Glauber dynamics of a lattice gas on the Shastry–Sutherland lattice

Every site of the Shastry–Sutherland lattice (each site has 4 axial bonds and 1 diagonal bond) has a particle (●) or none (○). A configuration's weight has a factor 1/2 per axial bond with both ends occupied, 3 per diagonal bond with both ends occupied and 1/8 per particle. At rate 1 each site is redrawn given the rest. Bound the generator's least nonzero decay rate Δ, for all large periodic systems whose sides are multiples of 6 cells.

All bounds and ranges are rounded outwards (lower limits down, upper ones up). The percentage width comes from the printed bounds.

Dobrushin's bound. A one-site difference between two coupled copies heals at rate 1. It spreads to a neighbour no faster than its influence, the total variation by which it changes that neighbour's law. So Δ ≥ 1 − Σ influence. Throughout, outside neighbours are treated as independent, even if shared or adjacent, which only adds cases. A site's law, as one neighbour (the partner) changes, with one row for each value of its odds:
other neighbours | odds ●:○ without the partner | P(●) if the partner is ●, ○ | influence
axial bond:
axial ●●●, diagonal ● | 3:64 | 3/131, 3/67 | 192/8777
axial ●●●, diagonal ○ | 1:64 | 1/129, 1/65 | 64/8385
axial ●●○, diagonal ● | 3:32 | 3/67, 3/35 | 96/2345
axial ●●○, diagonal ○ | 1:32 | 1/65, 1/33 | 32/2145
axial ●○○, diagonal ● | 3:16 | 3/35, 3/19 | 48/665
axial ●○○, diagonal ○ | 1:16 | 1/33, 1/17 | 16/561
axial ○○○, diagonal ● | 3:8 | 3/19, 3/11 | 24/209
axial ○○○, diagonal ○ | 1:8 | 1/17, 1/9 | 8/153
diagonal bond:
axial ●●●● | 1:128 | 3/131, 1/129 | 256/16899
axial ●●●○ | 1:64 | 3/67, 1/65 | 128/4355
axial ●●○○ | 1:32 | 3/35, 1/33 | 64/1155
axial ●○○○ | 1:16 | 3/19, 1/17 | 32/323
axial ○○○○ | 1:8 | 3/11, 1/9 | 16/99
Here 1 − (4·24/209 + 1·16/99) gives Δ ≥ 0.379.

Pairs. Minus the generator is a sum H of projectors hₓ = 1 − (conditional average over site x), which commute unless adjacent, so H² ≥ H + Σ{h,h′} over bonds. Also {h,h′} ≥ −c(h + h′), with c the two sites' maximal correlation given the rest. The largest distinct values:
bond | their odds without each other | joint weights | c²
axial | 3:8, 3:8 | [[9,48], [48,128]] | 1152²/(57·176·57·176) = 576/43681
diagonal | 1:8, 1:8 | [[3,8], [8,64]] | 128²/(11·72·11·72) = 256/9801
So the largest c on each bond equals the largest influence, and this gains nothing on Dobrushin.

The coefficient of h may depend on the other sites, which h leaves alone. An exact check shows {h,h′} + ah + a′h′ ≥ 0 with these a, listed by the site's odds without its partner, for partner ●, ○:
axial bond: 3:64 → 0.18, 0.02; 1:64 → 0.06, 0.01; 3:32 → 0.21, 0.04; 3:16 → 0.25, 0.06; 3:8 → 0.27, 0.09; 1:32 → 0.08, 0.02; 1:16 → 0.11, 0.03; 1:8 → 0.16, 0.05
diagonal bond: 1:128 → −0.31, 0.18; 1:64 → −0.26, 0.16; 1:32 → −0.17, 0.15; 1:16 → −0.05, 0.15; 1:8 → 0.06, 0.2
Over its bonds, a site's a add up, for example, to 4·0.18 − 0.31 = 0.41 amid axial ●●●●, diagonal ●; 2·0.04 + 2·0.25 − 0.17 = 0.41 amid axial ●●○○, diagonal ●; 2·0.02 + 2·0.11 + 0.15 = 0.41 amid axial ●●○○, diagonal ○; 3·0.06 + 0.27 − 0.05 = 0.4 amid axial ●○○○, diagonal ●; 3·0.03 + 0.16 + 0.15 = 0.4 amid axial ●○○○, diagonal ○; 4·0.09 + 0.06 = 0.42 amid axial ○○○○, diagonal ●; 4·0.05 + 0.2 = 0.4 amid axial ○○○○, diagonal ○. The largest possible sum is 0.42, so Δ ≥ 0.58.

Clusters. A semidefinite program shares the products in H² among the bonds and the connected sets of k sites, so that each set's Σb{h,h′} + Σah is ≥ 0 for every boundary. Then Δ ≥ 1 − Σa, summed over the sets that contain a site.
k | shapes | boundary cases | Δ ≥ (each a constant) | Δ ≥ (each a depends on the neighbours) | unknowns in the latter | seconds
2 | 2 | 51 | 0.379 | 0.619 | 26 | 0.03
3 | 3 | 487 | 0.536 | 0.642 | 143 | 1
Without the positive products of non-neighbours, k = 3 gives 0.640.

Upper bound. Δ ≤ ⟨H²⟩/⟨H⟩ for any test function. Take Σεₓuₓ, with u = 1, 0 on ●, ○ and ε changing sign across axial bonds only. With dₓ = hₓuₓ, the ratio is 1 + 2Σ_bonds Re(ε*ε′)⟨dd′⟩/Σ_sites |ε|²⟨d²⟩. Each average lies between its extremes over all boundary conditions of a surrounding patch:
patch | ⟨d²⟩ | ⟨dd′⟩ axial | ⟨dd′⟩ diagonal | Δ ≤
9 sites (0.02 s) | 0.071 to 0.104 | 0.0032 to 0.00534 | −0.0168 to −0.01 | 0.781
14 sites (0.03 s) | 0.0846 to 0.0998 | 0.00369 to 0.005 | −0.0151 to −0.0102 | 0.750
20 sites (0.8 s) | 0.0902 to 0.0949 | 0.00399 to 0.00463 | −0.0136 to −0.0126 | 0.700
Per cell, the last is 1 + (−16·0.00399 − 4·0.0126)/(4·0.0949). So 0.642 ≤ Δ ≤ 0.700, a width of 8.3% of the upper bound.